Moment hierarchy for the spin-1/2 XY model on the simple cubic lattice

Spins 1/2 with Pauli matrices X, Y, Z sit on the infinite simple cubic lattice. Its 3D cell has one site (A), and A(1,0,0) is A shifted by (1,0,0) cells. Each cell's three bonds are equivalent, with J = 1: A–A(1,0,0), A–A(0,1,0), A–A(0,0,1).
H = Σ J (XᵢXⱼ + YᵢYⱼ) counts each bond once. Bound the ground-state energy per site, e.

Bounds and proved ranges are rounded outwards (lower ends down, upper ends up). Gaps and percentages come from the printed numbers.

Let t be the mean of ⟨XX + YY⟩ over the bonds. Then e = 3t. Averaged over spin rotations about z, a bond has ⟨XX⟩ = ⟨YY⟩ = t/2. Squares give a first bound. Products are symmetrized, so that anticommuting strings cancel, and a string outside H is bounded by ±1.
Call A site 0 and A(1,0,0), A(−1,0,0), A(0,1,0), A(0,−1,0), A(0,0,1), A(0,0,−1) sites 1 to 6, with T₁ = X₀X₁+X₀X₂+X₀X₃+X₀X₄+X₀X₅+X₀X₆+Y₀Y₁+Y₀Y₂+Y₀Y₃+Y₀Y₄+Y₀Y₅+Y₀Y₆. For V = 9.2 + T₁,
  0 ≤ V² = 84.64 + 18.4 T₁ + T₁².
On average T₁ = 6t and T₁² ≤ 84, so 110.4 t ≥ −168.64.
Multiplying by 0.02717 gives e ≥ −4.58195 + R, with the remainder R = 0.00044 t (rounded away from zero). Since t ≥ −2, R ≥ −0.00088. So e ≥ −4.5829.

Any state bounds e from above. These repeat a unit along the given cell vectors, perhaps with commuting or disjoint gates on top, so that interval arithmetic can evaluate them on the infinite lattice.
optimized unit | repeated by | e ≤
two unentangled spins | (1,1,0) (1,0,1) (0,1,1) | −3 + 10⁻⁶
two spins with 6 commuting gates exp(−iθSᶻSᶻ), one a bond, in local axes | (1,1,0) (1,0,1) (0,1,1) | −3.1457
one 16-site cluster | (2,−2,0) (1,1,2) (1,1,−2) | −3.0915
one 16-site cluster joined by four 4-site gates | (2,−2,0) (1,1,2) (1,1,−2) | −3.1296

The matrix ⟨P†Q⟩ over any list of operators is positive semidefinite in every state. A ground state averaged over symmetries keeps its energy, so entries can be equated under translations and 48 point operations, and many vanish or coincide by spin symmetries and time reversal. Optimizing over the remaining entries, or moments, is a semidefinite program, whose dual certificate is verified in interval arithmetic. The list is centred on A, with 1 included, and reach is the sum of an operator's sites' distances from the centre, in bonds. For example, with A, A(1,0,0), A(−1,0,0), A(0,1,0) as sites 0 to 3, the matrix's real part includes
P \ Q | X₀ | X₁ | X₂ | iZ₀Y₂ | iZ₀Y₃
X₀ | 1 | (1/2)t | (1/2)t | (1/2)t | (1/2)t
X₁ | (1/2)t | 1 | ⟨X₁X₂⟩ | 0 | 0
X₂ | (1/2)t | ⟨X₁X₂⟩ | 1 | −⟨Z₀Z₂⟩ | 0
iZ₀Y₂ | (1/2)t | 0 | −⟨Z₀Z₂⟩ | 1 | ⟨Y₂Y₃⟩
iZ₀Y₃ | (1/2)t | 0 | 0 | ⟨Y₂Y₃⟩ | 1

rung | operators added (how many) | moments | e ≥ | relative gap to −3.1457 | seconds
1 | X, Y, Z to reach 1 (21); H's own bond strings to reach 1 (12) | 6 | −4.2427 | 35% | <0.1
2 | X, Y, Z to reach 3 (189); H's own bond strings to reach 3 (72) | 74 | −4.2427 | 35% | 0.1
3 | other Pauli strings on bonds to reach 1 (42) | 80 | −3.2913 | 4.6% | 0.2
4 | products of spins two steps apart to reach 2 (297) | 247 | −3.2251 | 2.5% | 0.8
5 | three-spin products to reach 2 (405) | 414 | −3.2248 | 2.5% | 3
6 | X, Y, Z to reach 5 (693); H's own bond strings to reach 5 (228); other Pauli strings on bonds to reach 3 (252) | 1622 | −3.1988 | 1.7% | 18
Three-spin products live on connected triples.

Starting from rung 5's −3.2248, each group of operators is either dropped or extended by one shell, and the extensions' gains were used to choose rung 6:
operators | e ≥ if dropped | next reach (how many) | moments | e ≥ if extended
X, Y, Z | −3.2490 | 4 (387) | 778 | −3.2113
H's own bond strings | −3.2249 | 5 (228) | 610 | −3.2238
other Pauli strings on bonds | −3.2319 | 3 (252) | 533 | −3.2161
products of spins two steps apart | −3.2817 | not run | – | –
three-spin products | −3.2251 | 3 (1215) | 747 | −3.2143
Dropping products of spins two steps apart costs most, 0.0569 or 72% of that rung's gap. Of the extensions that were run, that of X, Y, Z gains most, 0.0135 or 17% of that rung's gap. Adding other Pauli strings on bonds gained 0.9514 at first, but only 0.0071 of that is lost by dropping them now.

Rung 6 raises the −4.5829 worked out above to −3.1988, with a separate certificate that isn't printed. So −3.1988 ≤ e ≤ −3.1457, which is 0.1457 to 0.1988 below the unentangled state's −3. Quantum Monte Carlo on 1000 sites at temperature 1/10 gives an uncertified −3.1700 ± 0.0009, 54% of the way from the lower bound to the upper. Minimizing and maximizing a mean under rung 5 and e ≤ −3.1457 bounds it too.
symmetry-averaged mean | rung 6, uncertified | proved range
XX on A–A(1,1,0) (2 steps) | 0.482 | 0.425 to 0.516
XX on A–A(2,0,0) (2 steps) | 0.473 | 0.388 to 0.524
XX on A–A(1,1,1) (3 steps) | −0.476 | −0.531 to −0.376
XX on A–A(2,1,0) (3 steps) | −0.473 | −0.520 to −0.389
XX on A–A(2,1,1) (4 steps) | 0.473 | 0.327 to 0.523